Is ClZnBr linear or bent?

Let ρ be the departure of the Cl–Zn–Br angle of ClZnBr from 180°, in radians, and model the bend as motion in a whole plane with radius ρ. In cm⁻¹,

H = −0.372∇² + V, V = 5815ρ² − 187ρ⁴ + 165ρ⁶.

V was fitted to MP2/def2-TZVPP energies along a relaxed scan to ρ = 0.8 (rms error 0.8 cm⁻¹), and K = 0.372 comes from the mass-weighted length of that path's inner part; the rounded numbers define H. Its levels E(n, ℓ) have n radial nodes and angular momentum ℓ. Bound γ = 1 − 4[E(0,1) − E(0,0)]/[E(1,0) − E(0,0)], which is −1 for a harmonic linear molecule and +1 for a rigidly bent one. All claims are about this model, not about experiment.

Bounds, including derived ones, are rounded outwards (lower ones down, upper ones up). Slacks come from the printed numbers.

V is lowest at 180°, with harmonic quantum 2√(0.372·5815) = 93.02. Put t = ρ². The uncertainty relation in sector ℓ is ⟨−∇²⟩⟨t⟩ ≥ (ℓ + 1)², so a line under V(t) gives a bound. V exceeds its tangent at t = b by (−187 + 330b + 165t)(t − b)², which is nonnegative only for b ≥ 0.566. For ℓ = 0, b = 0.567 gives −0.035 + 2√(0.372·5762.0791), so E(0,0) ≥ 92.56. For ℓ = 1, b = 0.57 gives −0.36 + 4√(0.372·5762.6455), so E(0,1) ≥ 184.8. For ℓ = 2, b = 0.57 gives −0.36 + 6√(0.372·5762.6455), so E(0,2) ≥ 277.4.

From above, the radial function ρ^p exp(−kt) has ⟨tʲ⟩ = (p + 1)…(p + j)/(2k)ʲ and kinetic energy 2Kk(1 + ℓ²/p), or 2Kk at ℓ = 0. For ℓ = 0, p = 0 and k = 62.5 give kinetic energy 46.50000 and ⟨V⟩ = 46.52000 − 0.02394 + 0.00051, so E(0,0) ≤ 92.9966. For ℓ = 1, p = 1 and k = 62.5 give kinetic energy 93.00000 and ⟨V⟩ = 93.04000 − 0.07181 + 0.00203, so E(0,1) ≤ 185.9703. For ℓ = 2, p = 2 and k = 62.5 give kinetic energy 139.50000 and ⟨V⟩ = 139.56000 − 0.14362 + 0.00507, so E(0,2) ≤ 278.9215.

Barta's bound, the least local energy Hψ/ψ of a nodeless radial function, can follow the shape of V. The function exp(−59.633217t)(1 + 0.341t)^(−8.4) has local energy

(92.9965 + 63.46t + 6.99589t² + 98.3382t³ + 90.7855t⁴ + 19.1864t⁵)/(1 + 0.341t)²,

which dips to 92.99645 at t = 0 and 92.99645 at t = 0.019. The table gives its minimum, checked by Sturm's theorem, and each bound's slack, which is its distance to the opposite bound in the last row of the final table, relative to the zero-point energy 93.00.

ℓ | Barta's function | bound | slack | slack of the tangent | slack from above
0 | exp(−59.633217t)(1 + 0.341t)^(−8.4) | 92.9964 | 0.00018% | 0.47% | 3.8×10⁻⁵%
1 | ρ exp(−61.16156t)(1 + 0.738t)^(−1.8) | 185.9699 | 0.00032% | 1.3% | 0.00012%
2 | ρ² exp(−60.67688t)(1 + 0.531t)^(−3.4) | 278.9208 | 0.00061% | 1.6% | 0.00015%

E(1,0) has a node, so Barta's bound does not reach it. Write V = −212.96 + 6002.55ρ² + (176 + 165ρ²)(ρ² − 1.1)², and replace the square of R = ρ² − 1.1 by RPR ≤ R², where P projects on N states of the oscillator in front (and likewise for ρR, with ρ times those states), as Bazley and Fox do. That lowers every level and leaves a finite matrix. With Ritz values from above, in N + 2 states:

N | E(0,0) | E(0,1) | E(0,2) | E(1,0) | γ | time
1 | [72, 93] | [166, 186] | [261, 279] | [92, 279] | no bound | 10 ms
2 | [92.996565, 92.996566] | [185.97019, 185.97020] | [278.92136, 278.92137] | [262, 279] | [−1.21, −0.99] | 10 ms
3 | [92.996565, 92.996566] | [185.97019, 185.97020] | [278.92136, 278.92137] | [278.89892, 278.89893] | [−1.00049, −1.00048] | 10 ms

So in this model ClZnBr is close to the linear limit. E(1,0) − E(0,2), which is zero for an oscillator, lies in [−0.022450, −0.022430].

Gaps and ratios use the printed bounds unless stated. Intermediate decimals and uncertified values are each rounded from full precision. The verdict uses the row N = 3.